Critical couplings of the finite-range well r²(1 − r) in four dimensions, from Birman–Schwinger traces

In the continuum in four dimensions, H = −∇² − g v(r) (ħ = 1, mass ½), with v(r) = r²(1 − r) for r < 1 and v = 0 beyond. Bound states with ℓ = 0 appear at couplings g₁ < g₂ < …. Bound the first two from the sums Tₙ = Σⱼ gⱼ⁻ⁿ, then repeat for ℓ = 1 and for ℓ = 2.

Bounds are rounded outwards (lower ones down, upper ones up). Percentages come from the printed numbers.

At zero energy the radial function is f, with f″ + 3f′/r = −g v f and f(0) = 1. It joins 1/r² at r = 1 when the Jost function D(g) = f(1) + f′(1)/2 vanishes. In f = Σ(−g)ⁿfₙ, with f₀ = 1, the step from v fₙ to fₙ₊₁ turns r^p into r^(p+2)/((p + 2)(p + 4)). With D = Σ(−g)ⁿdₙ, so that dₙ₊₁ = ∫₀¹ r v fₙ dr/2:

v f₀ = r² − r³
f₁ = r⁴/24 − r⁵/35
d₁ = 1/8 − 1/10 = 1/40 = 0.025
v f₁ = r⁶/24 − 59r⁷/840 + r⁸/35
f₂ = r⁸/1920 − 59r⁹/83160 + r¹⁰/4200
d₂ = 1/384 − 59/15120 + 1/700 = 79/604800 ≈ 0.0001306217
d₃ = 6953/24216192000, d₄ ≈ 3.455992×10⁻¹⁰, d₅ ≈ 2.620082×10⁻¹³

Decimals are shown rounded, and later steps use unrounded values. D is the determinant Π(1 − g/gⱼ) of a positive kernel, so T₁ = d₁, T₂ = d₁T₁ − 2d₂, and so on by Newton's identities:

T₂ = 1/1600 − 79/302400 = 11/30240 ≈ 0.0003637566
T₃ = 11/1209600 − 79/24192000 + 6953/8072064000 = 3/448448 ≈ 6.689739×10⁻⁶
T₄ ≈ 1.672435×10⁻⁷ − 4.75145×10⁻⁸ + 7.1780×10⁻⁹ − 1.3824×10⁻⁹ ≈ 1.255246×10⁻⁷
T₅ ≈ 2.361403×10⁻⁹

Positivity means Tₙ^(−1/n) < g₁ < Tₙ₋₁/Tₙ. By Bonferroni's inequalities, the first zero of D cut off at order n is a lower bound for odd n and an upper one for even n. A validated node count gives 53.133985 < g₁ < 53.133986, and brackets give each printed bound's relative error, from the middle of that interval.

n | Tₙ^(−1/n) | Tₙ₋₁/Tₙ | zero at order n
1 | 40.0 (25%) | none | 40.0 (25%)
2 | 52.43 (1.3%) | 68.8 (29%) | 57.0 (7.3%)
3 | 53.071 (0.12%) | 54.4 (2.4%) | 52.93 (0.38%)
4 | 53.1273 (0.013%) | 53.30 (0.31%) | 53.1421 (0.015%)
5 | 53.13320 (0.0015%) | 53.157 (0.043%) | 53.13376 (0.00042%)

Four traces also define a 2×2 Ritz problem, (T₁ − gT₂)(T₃ − gT₄) = (T₂ − gT₃)², or g² − 776.2452g + 38471.51 = 0. Its roots G₁ ≈ 53.2082 and G₂ ≈ 723.04 give g₁ ≤ 53.209, 2.2 times closer than T₃/T₄, and g₂ ≤ 724. Taking G₂⁻⁴ ≈ 3.66×10⁻¹² out of T₄ raises that trace's bound from 53.12730 to g₁ ≥ 53.12769, which removes 5.8% of its error. Taking G₁⁻² ≈ 0.00035322 out of T₂ gives g₂ ≥ 308, which is 14% below the node count's g₂ ≈ 356.77.

For ℓ = 1, the divisor is (p + 2)(p + 6) and D = f(1) + f′(1)/4:
v f₀ = r² − r³
f₁ = r⁴/32 − r⁵/45
d₁ = 1/16 − 1/20 = 1/80 = 0.0125
v f₁ = r⁶/32 − 77r⁷/1440 + r⁸/45
f₂ = r⁸/3072 − 77r⁹/168480 + r¹⁰/6300
d₂ = 1/1024 − 77/51840 + 1/1800 = 97/2073600 ≈ 0.00004677855
d₃ ≈ 8.284739×10⁻⁸, d₄ ≈ 8.512281×10⁻¹¹
T₂ = 1/6400 − 97/1036800 = 13/207360 ≈ 0.00006269290
T₃ = 13/16588800 − 97/165888000 + 113809/457906176000 = 683/1526353920 ≈ 4.474716×10⁻⁷
T₄ ≈ 5.593395×10⁻⁹ − 2.932683×10⁻⁹ + 1.035592×10⁻⁹ − 3.404913×10⁻¹⁰ ≈ 3.355813×10⁻⁹
Then g² − 1368.252g + 163763.9 = 0, so 131.39 ≤ g₁ ≤ 132.53 and, from T₂, 416 ≤ g₂ ≤ 1236.

For ℓ = 2, the divisor is (p + 2)(p + 8) and D = f(1) + f′(1)/6:
v f₀ = r² − r³
f₁ = r⁴/40 − r⁵/55
d₁ = 1/24 − 1/30 = 1/120 ≈ 0.008333333
v f₁ = r⁶/40 − 19r⁷/440 + r⁸/55
f₂ = r⁸/4480 − 19r⁹/59400 + r¹⁰/8800
d₂ = 1/1920 − 19/23760 + 1/3300 = 23/950400 ≈ 0.00002420034
d₃ = 53/1482624000, d₄ ≈ 3.192936×10⁻¹¹
T₂ = 1/14400 − 23/475200 = 1/47520 ≈ 0.00002104377
T₃ = 1/5702400 − 23/114048000 + 53/494208000 = 1/12355200 ≈ 8.093758×10⁻⁸
T₄ ≈ 6.744798×10⁻¹⁰ − 5.092663×10⁻¹⁰ + 2.978953×10⁻¹⁰ − 1.277175×10⁻¹⁰ ≈ 3.353913×10⁻¹⁰
Then g² − (9325602/4331)g + 456877.6 = 0, so 233.68 ≤ g₁ ≤ 238.7 and, from T₂, 535 ≤ g₂ ≤ 1915.

In these two cases node counts give g₁ ≈ 131.53 and 234.45, and g₂ ≈ 517.04 and 700.97, so g₂/g₁ goes from 6.71 to 3.93 and 2.99. Bargmann's 1/T₁ now falls short of g₁ by 39% and 49%, and T₂^(−1/2) by 4.0% and 7.0%. Since 238.7 < 308, the first ℓ = 2 level binds before the second ℓ = 0 level.